The Neumann gap of a polyomino of 25 squares

· · · · · A B C ·
· · · · · · D · ·
E F · · · G H I J
K · · · L M N · ·
O P Q R S · · · ·
· T · U V W · · ·
· X · Y · · · · ·

With ∂ψ/∂n = 0 on the boundary of these 25 unit squares, the continuum −∇² has λ₁ = 0. Bound λ₂. Refine the bounds with high-order elements.

Bounds are rounded outwards (lower ones down, upper ones up). Widths come from the printed bounds.

Let m be the mean of ψ on a square. Over adjacent pairs, Σ(m − m′)² ≤ ∫|∇ψ|², and the variance within the squares is at most ∫|∇ψ|²/π². Adding the variances between and within them gives 1/λ₂ ≤ 1/a + 1/π², where a is the gap of the squares' graph Laplacian.

Dropping HN and UV leaves a tree. Join every pair of squares by its path. By Cauchy–Schwarz, 25/a is at most the largest total length of the paths through one link.

link | smaller side | sizes | each side's summed distances to it | total length
LS | ABCDGHIJLMN | 11, 14 | 38, 45 | 11×14 + 14×38 + 11×45 = 1181
LM | ABCDGHIJMN | 10, 15 | 28, 59 | 10×15 + 15×28 + 10×59 = 1160
RS | EFKOPQRTUXY | 11, 14 | 31, 52 | 11×14 + 14×31 + 11×52 = 1160
GM | ABCDGHIJ | 8, 17 | 19, 75 | 8×17 + 17×19 + 8×75 = 1059
QR | EFKOPQTX | 8, 17 | 20, 69 | 8×17 + 17×20 + 8×69 = 1028
GH | ABCDHIJ | 7, 18 | 12, 92 | 7×18 + 18×12 + 7×92 = 986
PQ | EFKOPTX | 7, 18 | 13, 86 | 7×18 + 18×13 + 7×86 = 962
DH | ABCD | 4, 21 | 5, 113 | 4×21 + 21×5 + 4×113 = 641
OP | EFKO | 4, 21 | 6, 107 | 4×21 + 21×6 + 4×107 = 638
KO | EFK | 3, 22 | 3, 128 | 3×22 + 22×3 + 3×128 = 516
BD | ABC | 3, 22 | 2, 134 | 3×22 + 22×2 + 3×134 = 512
EK | EF | 2, 23 | 1, 150 | 2×23 + 23×1 + 2×150 = 369
HI | IJ | 2, 23 | 1, 119 | 2×23 + 23×1 + 2×119 = 307
PT | TX | 2, 23 | 1, 114 | 2×23 + 23×1 + 2×114 = 297
RU | UY | 2, 23 | 1, 94 | 2×23 + 23×1 + 2×94 = 257
SV | VW | 2, 23 | 1, 91 | 2×23 + 23×1 + 2×91 = 251
EF | F | 1, 24 | 0, 173 | 24 + 173 = 197
AB | A | 1, 24 | 0, 157 | 24 + 157 = 181
BC | C | 1, 24 | 0, 157 | 24 + 157 = 181
IJ | J | 1, 24 | 0, 142 | 24 + 142 = 166
TX | X | 1, 24 | 0, 137 | 24 + 137 = 161
UY | Y | 1, 24 | 0, 117 | 24 + 117 = 141
VW | W | 1, 24 | 0, 114 | 24 + 114 = 138
MN | N | 1, 24 | 0, 101 | 24 + 101 = 125

So a ≥ 25/1181 and λ₂ ≥ 0.0211. The full Laplacian has the diagonal (1, 3, 1, 2, 2, 1, 2, 4, 2, 1, 2, 2, 3, 2, 2, 3, 2, 3, 3, 2, 3, 3, 1, 1, 1). With 0.0351 taken off it, the pivots are 0.965, 1.93, 0.446, 0.844, 1.96, 0.456, 1.96, 2.27, 1.52, 0.309, 0.888, 1.96, 1.73, −0.048, 0.839, 1.77, 1.40, 2.25, 5.52, 1.10, 2.45, 2.30, 0.530, 0.030, 0.0040. Only N's is negative, so a > 0.0351 and λ₂ ≥ 0.0349. From above, try a bilinear ψ with these corner values:

  ·   ·   ·   ·   · −19 −19 −19 −19   ·
  ·   ·   ·   ·   · −19 −18 −18 −19   ·
 23  24  24   ·   · −12 −14 −16 −16 −17
 22  23  24   ·  −5  −9 −12 −14 −16 −17
 20  19  13   7  −1  −5 −11 −13   ·   ·
 19  17  14   6   2   1   1   ·   ·   ·
  ·  17  17   3   3   1   1   ·   ·   ·
  ·  18  18   3   3   ·   ·   ·   ·   ·

Summed from A to Y, ∫|∇ψ|² = (4 + 6 + 4 + 64 + 12 + 4 + 76 + 48 + 16 + 6 + 58 + 192 + 168 + 30 + 28 + 132 + 298 + 238 + 168 + 36 + 46 + 16 + 0 + 6 + 0)/6 = 276, ∫ψ² = (12658 + 12324 + 12658 + 9832 + 19050 + 20308 + 5008 + 7080 + 8656 + 9804 + 15904 + 996 + 3162 + 5640 + 12670 + 8994 + 3748 + 556 + 102 + 9522 + 460 + 118 + 36 + 11028 + 324)/36 = 10591/2 and ∫ψ = 1. Without its mean, ψ gives λ₂ ≤ 0.0522. On triangles of diameter h, Crouzeix–Raviart elements with Liu's correction, and conforming linear ones, give these lower and upper bounds:

h | edges | lower | upper | width/upper | time
1 | 174 | 0.0397 | 0.0526 | 25% | 10 ms
1/2 | 648 | 0.0429 | 0.0481 | 11% | 30 ms
1/4 | 2496 | 0.0443 | 0.0465 | 4.7% | 50 ms
1/8 | 9792 | 0.04494 | 0.04577 | 1.8% | 0.4 s (also bounding λ₃ to λ₆)

The finest mesh also proves λ₃ ≥ ρ = 0.141. For a normalized trial state u of energy Λ < ρ and a field σ with div σ = −Λu and σ·n = 0 on the walls, let η² = ∫|σ − ∇u|². Lehmann–Goerisch gives 1/λ₂ ≤ 1/Λ + ρη²/(Λ²(ρ − Λ)).

degree | triangles | η² | lower | upper Λ | width/upper | time
2 | 100 | 0.0017 | 0.0441 | 0.0466 | 5.4% | 20 ms
3 | 460, graded | 2.1×10⁻⁵ | 0.045334 | 0.045365 | 0.068% | 60 ms
4 | 820, graded | 5.8×10⁻⁷ | 0.04534925 | 0.04535011 | 0.0019% | 0.2 s